A particle in a wavy disc with the harmonics 3 and 4

A hard wall follows (1.25ρ cos t, ρ sin t), with ρ = 1 + 0.15 cos 3t + 0.05 cos 4t. Bound the lowest eigenvalue λ of the continuum −∇² inside.

Bounds, including those on the sums u and v, are rounded outwards (lower ones down, upper ones up). Percentages come from the printed bounds.

The area is 1.265625π, so Faber–Krahn gives λ ≥ 4.569. In polar coordinates, these two sums solve −∇²ψ = k²ψ exactly, for k = 2.16 and 2.32:

u = J₀(2.16r) − 0.12 J₁(2.16r) cos θ + 0.24 J₂(2.16r) cos 2θ + 0.87 J₃(2.16r) cos 3θ + 0.75 J₄(2.16r) cos 4θ
v = J₀(2.32r) − 0.27 J₁(2.32r) cos θ + 0.18 J₂(2.32r) cos 2θ + 0.64 J₃(2.32r) cos 3θ + 0.39 J₄(2.32r) cos 4θ

Along the part of the wall that symmetry doesn't repeat, with each term rounded to three decimals and left out if that gives zero:

t | r, θ | u on the wall | v on the wall
0° | 1.500, 0.0° | −0.330 − 0.029 + 0.116 + 0.304 + 0.124 = 0.185 | −0.377 − 0.039 + 0.083 + 0.246 + 0.079 = −0.008
15° | 1.397, 12.1° | −0.266 − 0.039 + 0.106 + 0.219 + 0.067 = 0.087 | −0.330 − 0.065 + 0.079 + 0.180 + 0.043 = −0.093
30° | 1.163, 24.8° | −0.054 − 0.054 + 0.070 + 0.051 − 0.009 = 0.004 | −0.141 − 0.108 + 0.055 + 0.044 − 0.006 = −0.156
45° | 0.955, 38.7° | 0.187 − 0.054 + 0.019 − 0.053 − 0.026 = 0.073 | 0.101 − 0.117 + 0.016 − 0.046 − 0.017 = −0.063
60° | 0.881, 54.2° | 0.280 − 0.041 − 0.025 − 0.095 − 0.017 = 0.102 | 0.198 − 0.091 − 0.021 − 0.083 − 0.011 = −0.008
75° | 0.936, 71.5° | 0.211 − 0.022 − 0.069 − 0.095 + 0.007 = 0.032 | 0.126 − 0.048 − 0.056 − 0.083 + 0.005 = −0.056
90° | 1.050, 90.0° | 0.073 − 0.098 + 0.040 = 0.015 | −0.016 − 0.079 + 0.026 = −0.069
105° | 1.152, 108.5° | −0.043 + 0.019 − 0.085 + 0.154 + 0.015 = 0.060 | −0.130 + 0.039 − 0.067 + 0.131 + 0.010 = −0.017
120° | 1.202, 125.8° | −0.095 + 0.033 − 0.035 + 0.195 − 0.050 = 0.048 | −0.180 + 0.065 − 0.027 + 0.165 − 0.033 = −0.010
135° | 1.195, 141.3° | −0.088 + 0.045 + 0.024 + 0.088 − 0.056 = 0.013 | −0.174 + 0.088 + 0.019 + 0.075 − 0.036 = −0.028
150° | 1.163, 155.2° | −0.054 + 0.054 + 0.070 − 0.051 − 0.009 = 0.010 | −0.141 + 0.108 + 0.055 − 0.044 − 0.006 = −0.028
165° | 1.135, 167.9° | −0.024 + 0.060 + 0.096 − 0.146 + 0.034 = 0.020 | −0.112 + 0.122 + 0.076 − 0.125 + 0.023 = −0.016
180° | 1.125, 180.0° | −0.013 + 0.062 + 0.105 − 0.177 + 0.050 = 0.027 | −0.101 + 0.126 + 0.083 − 0.152 + 0.033 = −0.011

A fine grid with a bound on the second derivative proves u ≥ 0.0037 and v ≤ −0.0055 on the whole wall. As v(0) = 1, a nodal domain of v lies inside, so λ ≤ 2.32² = 5.3824. If u were negative somewhere inside, that nodal domain would have the level 2.16², and so by Faber–Krahn an area of at least 1.239π. For r ≤ 0.2, |Jₘ(x)| ≤ (x/2)ᵐ/m! gives u ≥ J₀(0.432) − 0.034 > 0. The remaining area 1.225625π is too small. So u is positive, and by Barta λ ≥ 2.16² = 4.6656. Linear programs for the coefficients, which must leave a margin for the gaps in the grid, give:

highest order | lower | upper | gap/upper | time
0 | 2.57 | 7.45 | 66% | 0.2 s
1 | 3.22 | 6.08 | 47% | 0.3 s
2 | 3.53 | 6.06 | 42% | 0.4 s
4 | 4.71 | 5.32 | 11% | 0.4 s
7 | 4.88 | 5.15 | 5.2% | 0.6 s
11 | 4.95 | 5.08 | 2.6% | 1.1 s
17 | 4.987 | 5.039 | 1.0% | 1.6 s

The best lower bound, 4.987, beats Faber–Krahn by 9.1%.